Lowest level of a hexomino with attractive walls

A B ·
C · ·
D E F

In the union of these 6 unit squares, a particle has the energy ∫|∇ψ|² + ∮αψ², so that ∂ψ/∂n + αψ = 0 on the boundary. Here α = −1 on every wall. Bound the lowest eigenvalue λ, in the continuum. Also bound s = ∫ψ² over the walls with α = −1, for the normalized ground state.

Bounds are rounded outwards (lower ones down, upper ones up). Gaps and the bounds on s come from the printed numbers.

A constant ψ gives λ ≤ (−1×14)/6 = −7/3. Along a straight run of squares, the energy per unit probability is at least the lowest level of an interval with the same length and end coefficients.

direction | runs | length | α at the ends | level ≥
along x | AB | 2 | −1, −1 | −1.440
along x | C | 1 | −1, −1 | −2.383
along x | DEF | 3 | −1, −1 | −1.170
along y | ACD | 3 | −1, −1 | −1.170
along y | B, E, F | 1 | −1, −1 | −2.383

No square's two runs are cheaper than B's, so slicing gives λ ≥ −3.823.

From above, try a piecewise bilinear ψ with these corner values:

 4  3  7  ·
 2  2  7  ·
 2  2  6 16
 4  3  6 16

Summed over A to F, ∫|∇ψ|² = (16 + 124 + 0 + 16 + 76 + 600)/6 = 416/3 and ∫ψ² = (280 + 874 + 144 + 280 + 688 + 4656)/36 = 3461/18. The integral of ψ² is 702 where α = −1. So λ ≤ −10140/3461 ≤ −2.929.

Hersch's method gives each shared edge its own number p, and adds p∫ψ² over that edge to the energy on one side and −p∫ψ² on the other, which changes nothing in total. Each square then separates into intervals with these Robin coefficients at their ends (α at walls), and λ is at least the lowest square's level. The table gives each interval's two coefficients and its ground state, with rounded constants and coordinates measured within the square, and adds up the exact levels, each rounded down.

square | x ends: ground state | y ends: ground state | level ≥
A | (−1, −0.95): cosh(1.52(1−x) − 0.73) | (0.76, −1): cosh(1.04y + 0.93) | −2.314 − 1.081 = −3.395
B | (0.95, −1): cosh(1.01x + 1.8) | (−1, −1): cosh(1.54y − 0.77) | −1.016 − 2.383 = −3.399
C | (−1, −1): cosh(1.54x − 0.77) | (−0.02, −0.76): cosh(1.01y − 0.020) | −2.383 − 1.012 = −3.395
D | (−1, −0.66): cosh(1.40(1−x) − 0.51) | (−1, 0.02): cosh(1.19(1−y) + 0.017) | −1.969 − 1.428 = −3.397
E | (0.66, −0.95): cosh(1.00x + 0.79) | (−1, −1): cosh(1.54y − 0.77) | −1.009 − 2.383 = −3.392
F | (0.95, −1): cosh(1.01x + 1.8) | (−1, −1): cosh(1.54y − 0.77) | −1.016 − 2.383 = −3.399

Hence λ ≥ −3.399, set by B and F. Subdividing tightens this. Each row below uses the optimal p on its grid for the lower bound, and Rayleigh–Ritz with piecewise biquadratic functions for the upper one. Graded parts grow as 1:3:5:… from both ends.

parts per side | numbers p | functions | lower | upper | gap/(−upper) | time
1 | 5 | 39 | −3.398 | −3.382 | 0.47% | 5 ms
2 equal | 34 | 125 | −3.3889 | −3.3849 | 0.12% | 9 ms
4 graded | 164 | 441 | −3.3866 | −3.3855 | 0.032% | 20 ms
8 graded | 712 | 1649 | −3.38589 | −3.38562 | 0.0080% | 50 ms
16 graded | 2960 | 6369 | −3.385704 | −3.385636 | 0.0020% | 0.2 s

If α = −1 is changed to β, the old ground state shows that the new level is at most −3.385636 + (β + 1)s.

β | lower | upper | hence
−1.5 | −6.1700 | −6.1699 | s ≤ 5.57
−1.1 | −3.8791 | −3.8789 | s ≤ 4.94
−0.9 | −2.9246 | −2.9244 | s ≥ 4.61
−0.5 | −1.3843 | −1.3841 | s ≥ 4.00

The best biquadratic trial state has s = 4.77, with 33.2% along the right of F, 24.3% along the bottom of DEF, 23.0% along the top of EF, 6.8% along the right of B and 12.7% along the other four.